Quantum Max Cut on a graph with 6 vertices and 7 edges, with weights

On 6 qubits, hᵢⱼ = (1 − SWAPᵢⱼ)/2 projects on a singlet. Bound the top eigenvalue λ of Σ w hᵢⱼ over the 7 edges:
w = 3 on 4–5, 4–6
w = 2 on 1–2, 2–4
w = 1 on 2–3, 3–4, 5–6

Bounds are rounded outwards (lower ones down, upper ones up). Percentages come from the printed bounds, and the share of λ that the matching achieves is rounded down.

Any state's score bounds λ from below. A maximum cut, {1,3,4} | {2,5,6}, misses 3–4, 5–6, and scores 11/2 as a product state. Singlets on the matching 1–2, 4–6 leave 1/4 on the other edges, and score 5 + 8/4 = 7.

From above, a star of d edges has Σh ≤ (d+1)/2, so the positive parts of 2⟨h⟩ − 1 form a fractional matching. Its dual, yᵢ + yⱼ ≥ w with y = 5/2 on {4}, 2 on {2} and 1/2 on {5,6} (0 elsewhere), gives λ ≤ (13 + 5.5)/2 = 9.25.

Squares of Hermitian operators are nonnegative, and expand by h² = h and {hᵢⱼ, hᵢₖ} = (hᵢⱼ + hᵢₖ − hⱼₖ)/2.
  (10 − 8h₁₂ − 3(h₂₃ + h₂₄))² = 100 − 72h₁₂ − 34.5(h₂₃ + h₂₄) − 12(h₁₃ + h₁₄) − 4.5h₃₄, weight 8
  (5 − (h₂₄ + h₃₄) − 3(h₄₅ + h₄₆))² = 25 − 5.5(h₂₄ + h₃₄) − 13.5(h₄₅ + h₄₆) − 0.5h₂₃ − 1.5(h₂₅ + h₂₆ + h₃₅ + h₃₆) − 4.5h₅₆, weight 38
  (10 − 2h₂₄ − h₃₄ − 6(h₄₅ + h₄₆))² = 100 − 23h₂₄ − 12h₃₄ − 57(h₄₅ + h₄₆) − h₂₃ − 6(h₂₅ + h₂₆) − 3(h₃₅ + h₃₆) − 18h₅₆, weight 5
  (3 − 2(h₄₅ + h₄₆ + h₅₆))² = 9 − 6(h₄₅ + h₄₆ + h₅₆), weight 17
The weighted sum is ≥ 0, with constant 8×100 + 38×25 + 5×100 + 17×9 = 2403. Dropping non-edges, each coefficient of −h should reach 300w:
  1–2: 8×72 = 576, short by 24
  2–3: 8×34.5 + 38×0.5 + 5×1 = 300
  2–4: 8×34.5 + 38×5.5 + 5×23 = 600
  3–4: 8×4.5 + 38×5.5 + 5×12 = 305
  4–5, 4–6: 38×13.5 + 5×57 + 17×6 = 900
  5–6: 38×4.5 + 5×18 + 17×6 = 363
Since h ≤ 1, λ ≤ (2403 + 24)/300 = 8.09.

Diagonalization certifies 7.80922 ≤ λ ≤ 7.80923. Measured from the lower end, the stars are 18% off and these squares 3.6%. At level k of a hierarchy, a semidefinite program finds the best sum of squares of degree-k polynomials in Paulis or swaps:
  Pauli level 1 (11 moments): λ ≤ 10.1876, 30% off
  swap level 1 (38 moments): λ ≤ 7.8281, 0.24% off
  Pauli level 2 (38 moments): λ ≤ 7.8175, 0.11% off
  swap level 2 (47 moments, 0.2 s): λ ≤ 7.80923, <0.001% off

Uncertified ⟨h⟩ at swap level 1 (in brackets, the top eigenstate), for one edge of each symmetry class: 0.94 (0.95) on 1–2, 0.39 (0.38) on 2–3, 0.39 (0.38) on 2–4, 0.39 (0.38) on 3–4, 0.73 (0.73) on 4–5, 0.002 (0.00) on 5–6.

Total spin 3 scores 0. For each lower total spin S, the top eigenvalue, and its bound from swap level 1 with ⟨hS²⟩ = S(S+1)⟨h⟩ imposed:
  S = 2, irrep [5,1], dimension 6 − 1 = 5: x/2 ≈ 5.870, where x⁴ − 21x³ + 131x² − 277x + 180 = 0; bound 5.871
  S = 1, irrep [4,2], dimension 15 − 6 = 9: 7.809; bound 7.816
  S = 0, irrep [3,3], dimension 20 − 15 = 5: x/2 ≈ 7.643, where x³ − 30x² + 266x − 628 = 0; bound 7.644
Only S = 1 has a bound reaching λ.

By the printed squares alone, the matching achieves 7/8.09 ≥ 86.5% of λ.